Ground-state positivity for an Ising model with Dzyaloshinskii–Moriya terms on an open chain of three sites

Each site has a spin ½ with Pauli matrices X, Y, Z, and a string is a product of these. Without a trial state, bound ⟨O⟩ from below in every ground state, for
  (a) H = −Z₁Z₂ − Z₂Z₃ + 2X₁Z₂ − 2Z₁X₂ + 2X₂Z₃ − 2Z₂X₃
    O = Z₁X₂
  (b) H = 2Z₁Z₂ + 2Z₂Z₃ + X₁Z₂ − Z₁X₂ + X₂Z₃ − Z₂X₃
    O = −Z₁Z₂
  (c) H = −2Z₁Z₂ − 2Z₂Z₃ + X₁Z₂ − Z₁X₂ + 2X₂Z₃ − 2Z₂X₃
    O = −X₁Z₂

Lower bounds are rounded down. Percentages come from the rounded numbers as printed.

(a) No operator A can lower a ground state's energy E₀, so ⟨A†[H, A]⟩ = ⟨A†(H − E₀)A⟩ ≥ 0. Write Re for the Hermitian part. A commutator with H has mean 0 in any eigenstate. Take
  A₁ = 4X₁ + 6iY₁X₂ + 4X₁Z₂Z₃ − 4Z₂ − 5X₁X₂Z₃
    [H, A₁] = −8iY₁Z₂ − 6iX₁Y₂ + 12iY₁Z₃ + 12Y₁Y₂Z₃ − 24X₁ − 16iZ₁Y₂ − 4iY₂Z₃ − 16iY₁X₂ + 24Y₁Y₂X₃ + 16iX₁Y₃
    Re(A₁†[H, A₁]) = −192 + 8Z₁Z₂ − 96Z₁Z₃ − 54Z₂Z₃ + 172X₁Z₂ − 128Y₁Y₂ + 380Z₁X₂ + 184X₂Z₃ + 208Z₂X₃ + 8X₁X₂ − 80X₂X₃
  A₂ = 4Z₁Z₂ + 4iY₁ + 3iZ₁Y₂Z₃
    [H, A₂] = −8X₁Z₂ − 6X₂Z₃ − 6Z₁X₂ − 16iY₁ − 28Z₁Z₂ + 16iY₂ − 16X₁X₂ + 12Z₂Z₃ − 16iZ₁Y₂Z₃
    Re(A₂†[H, A₂]) = −224 + 50Z₁Z₂ + 18Z₂Z₃ − 176X₁Z₂ + 164Z₁X₂ + 128Y₁Y₂ + 96Z₁Z₃ − 148X₂Z₃ − 24X₁X₂
  i[H, Y₂]/2 = −Z₁X₂ − X₂Z₃ + 2X₁X₂ + 2Z₁Z₂ − 2Z₂Z₃ − 2X₂X₃, whose mean is 0
  i[H, Z₁Y₂Z₃]/2 = −X₂Z₃ − Z₁X₂ + 2Z₂Z₃ − 2Z₁Z₂, whose mean is 0
  i[H, Z₁Y₂X₃]/2 = −X₂X₃ + 2Z₂X₃ − 2Z₁X₂, whose mean is 0
Let W = Re(A₁†[H, A₁]) + Re(A₂†[H, A₂]) + 8(i[H, Y₂]/2) + 28(i[H, Z₁Y₂Z₃]/2) − 104(i[H, Z₁Y₂X₃]/2), and compare it with O term by term:
operator | coefficient in W | in 716·O
Z₁X₂ | 380 + 164 + 8·(−1) + 28·(−1) − 104·(−2) = 716 | 716
Z₁Z₂ | 8 + 50 + 8·2 + 28·(−2) = 18 | 0
Z₁Z₃ | −96 + 96 = 0 | 0
Z₂Z₃ | −54 + 18 + 8·(−2) + 28·2 = 4 | 0
X₁Z₂ | 172 − 176 = −4 | 0
Y₁Y₂ | −128 + 128 = 0 | 0
X₂Z₃ | 184 − 148 + 8·(−1) + 28·(−1) = 0 | 0
Z₂X₃ | 208 − 104·2 = 0 | 0
X₁X₂ | 8 − 24 + 8·2 = 0 | 0
X₂X₃ | −80 + 8·(−2) − 104·(−1) = 8 | 0
1 | −192 − 224 = −416 | 0
So 716·O = W + 416 − 18Z₁Z₂ − 4Z₂Z₃ + 4X₁Z₂ − 8X₂X₃. As ⟨W⟩ ≥ 0 and no string's mean exceeds 1 in size, ⟨O⟩ ≥ (416 − 18 − 4 − 4 − 8)/716 = 191/358 ≥ 0.5335.

Numerically (uncertified) the least mean is 0.640, of which the bound proves 83%.

(b) Take
  A₁ = 4X₁ − 4iY₁Z₂ − X₁Z₂Z₃ − 2X₁X₂Z₃
    [H, A₁] = 16iY₁Z₂ − 16X₁ − 8Y₁Y₂Z₃ − 6iX₁Y₂ + 8Z₁ − 4iY₂Z₃ − 8iY₁X₂ − 2iX₁Y₃
    Re(A₁†[H, A₁]) = −128 − 144Z₁Z₂ + 4Z₂Z₃ − 40X₁Z₂ + 16Z₁X₂ + 6X₂Z₃ + 2Z₂X₃ + 4X₁X₂ + 4X₂X₃
  A₂ = 10Z₁X₂ − 10X₂Z₃ + 5X₁X₂ − 5Z₁Z₂ − 6Z₂Z₃ + 5X₂X₃
    [H, A₂] = 2iY₂ − 2iZ₁Y₂Z₃ − 2iY₃
    Re(A₂†[H, A₂]) = −40Z₁Z₂ + 40Z₂Z₃ − 10X₁Z₂ + 2Z₁X₂ + 8X₂Z₃ + 2Z₂X₃ + 20X₂X₃
  i[H, Y₁]/2 = 2X₁Z₂ − Z₁Z₂ − X₁X₂, whose mean is 0
  i[H, Y₂]/2 = 2Z₁X₂ + 2X₂Z₃ + X₁X₂ + Z₁Z₂ − Z₂Z₃ − X₂X₃, whose mean is 0
  i[H, Z₁Y₂Z₃]/2 = 2X₂Z₃ + 2Z₁X₂ + Z₂Z₃ − Z₁Z₂, whose mean is 0
Let W = Re(A₁†[H, A₁]) + Re(A₂†[H, A₂]) + 25(i[H, Y₁]/2) + 21(i[H, Y₂]/2) − 28(i[H, Z₁Y₂Z₃]/2):
operator | in W | in 160·O
Z₁Z₂ | −144 − 40 + 25·(−1) + 21 − 28·(−1) = −160 | −160
Z₂Z₃ | 4 + 40 + 21·(−1) − 28 = −5 | 0
X₁Z₂ | −40 − 10 + 25·2 = 0 | 0
Z₁X₂ | 16 + 2 + 21·2 − 28·2 = 4 | 0
X₂Z₃ | 6 + 8 + 21·2 − 28·2 = 0 | 0
Z₂X₃ | 2 + 2 = 4 | 0
X₁X₂ | 4 + 25·(−1) + 21 = 0 | 0
X₂X₃ | 4 + 20 + 21·(−1) = 3 | 0
1 | −128 | 0
So 160·O = W + 128 + 5Z₂Z₃ − 4Z₁X₂ − 4Z₂X₃ − 3X₂X₃. Thus ⟨O⟩ ≥ (128 − 5 − 4 − 4 − 3)/160 = 7/10 = 0.7.

Numerically the least mean is 0.828, of which the bound proves 85%.

(c) Take
  A₁ = 4Z₁ + iY₁Z₂
    [H, A₁] = −4X₁ − 8iY₁Z₂ − 2Z₁ + 4Y₁Y₂Z₃
    Re(A₁†[H, A₁]) = −16 + 4Z₁Z₂ − 34X₁Z₂ − 4X₂Z₃
  i[H, Y₁]/2 = −2X₁Z₂ − Z₁Z₂ − X₁X₂, whose mean is 0
  i[H, X₁Y₂Z₃]/2 = −2X₁X₂ + X₂Z₃ − 2X₁Z₂, whose mean is 0
Let W = 19Re(A₁†[H, A₁]) + 74(i[H, Y₁]/2) − 37(i[H, X₁Y₂Z₃]/2):
operator | in W | in 720·O
X₁Z₂ | 19·(−34) + 74·(−2) − 37·(−2) = −720 | −720
Z₁Z₂ | 19·4 + 74·(−1) = 2 | 0
X₂Z₃ | 19·(−4) − 37 = −113 | 0
X₁X₂ | 74·(−1) − 37·(−2) = 0 | 0
1 | 19·(−16) = −304 | 0
So 720·O = W + 304 − 2Z₁Z₂ + 113X₂Z₃. Thus ⟨O⟩ ≥ (304 − 2 − 113)/720 = 0.2625.

Numerically the least mean is 0.418, of which the bound proves 63%.